Two proposed lower bounds for three attracting masses, 2, 2 and 9

In the 3D continuum (ħ = 1), three particles with masses 2, 2 and 9 have
H = p₁²/4 + p₂²/4 + p₃²/18 − 5/r₁₂ − 2/r₁₃ − 5/r₂₃.
E is the bottom of the spectrum at zero total momentum, with no exchange symmetry imposed.
Test these claims.
(a) E is concave in the inverse masses and couplings, so they may be replaced by their means, 10/27 and 4. Hall and Post's bound then gives E ≥ −(9/8)·4²/(10/27).
(b) Pair 23 has at least −225/11, and particle 1, with reduced mass 22/13, is bound best when the pair is one point, so E ≥ −225/11 − (22/13)·7²/2.

Final and intermediate bounds are rounded outwards (lower ones down, upper ones up), with their coefficients rounded in the safe direction. Gaps come from the printed bounds.

1. A trial state. Any state's mean energy bounds E from above. Put r₁₂ = x + y, r₁₃ = x + z, r₂₃ = y + z, with volume r₁₂r₁₃r₂₃ dx dy dz. For the weight exp(−αx − βy − γz), let Π = αβγ. In units of 1/Π³, the overlap (the integral of 1) is 2(α + β + γ)(αβ + αγ + βγ) − 4Π, and the integral of 1/r₁₂ is 2α²β² + (α + β + γ)Π. By parts, ψ = e^(−F) has ⟨p²⟩ = ⟨∇²F⟩/2. Take ψ = exp(−3r₁₂/2 − 2r₁₃ − 3r₂₃).
ψ² has (α, β, γ) = (7, 9, 10), Π = 630 and overlap 2·26·223 − 4·630 = 9076. 1/r₁₂ gives 2·63² + 16380 = 24318, 1/r₁₃ gives 2·70² + 16380 = 26180 and 1/r₂₃ gives 2·90² + 16380 = 32580.
Then p₁² gives (3/2)·24318 + 2·26180 = 88837, p₂² gives (3/2)·24318 + 3·32580 = 134217 and p₃² gives 2·26180 + 3·32580 = 150100. The kinetic energy is (1/4)·88837 + (1/4)·134217 + (1/18)·150100 = 1153843/18 and the net attraction is 5·24318 + 2·26180 + 5·32580 = 336850.
Multiplying the exponents by λ gives ⟨H⟩ ≤ 7.0629λ² − 37.114λ. At λ ≈ 2.627, E ≤ −37.114²/(4·7.0629) ≤ −48.75.

2. A bound that holds. Each of these momenta is conjugate to its pair's separation, and is squared using p₁ + p₂ + p₃ = 0:
k₁₂ = 2p₁/3 − p₂/3, k₁₂² = 2p₁²/3 + p₂²/3 − 2p₃²/9
k₁₃ = 3p₁/4 − p₃/4, k₁₃² = 3p₁²/4 − 3p₂²/16 + p₃²/4
k₂₃ = 0.6p₂ − 0.4p₃, k₂₃² = −0.24p₁² + 0.6p₂² + 0.4p₃²
The kinetic energy is at least 11k₁₂²/32 + k₁₃²/9 + 25k₂₃²/96, term by term:
p₁²: (2/3)(11/32) + (3/4)(1/9) − 0.24·(25/96) = 1/4
p₂²: (1/3)(11/32) − (3/16)(1/9) + 0.6·(25/96) = 1/4
p₃²: −(2/9)(11/32) + (1/4)(1/9) + 0.4·(25/96) = 1/18
As ak² − g/r ≥ −g²/(4a), E ≥ −(25/(11/32) + 4/(1/9) + 25/(25/96))/4 = −563/11 ≥ −51.19.

3. The claims.
(a) comes to −48.6, and is false: the trial state lies at least 0.15 below it. Concavity runs the other way: the symmetric system is the mean of the six relabellings of this one, so its energy is at least E.
(b) comes to −61.92 (rounded down), and is sound. In Jacobi coordinates the kinetic energy has no cross term, and at fixed r₂₃ the outer part can be shared as 5 : 2 between two atoms.

Result: −51.19 ≤ E ≤ −48.75. Relative to the trial state's total binding, 48.75, the gaps are 5.0% (shared kinetic energy) and 27.0% (claim (b)).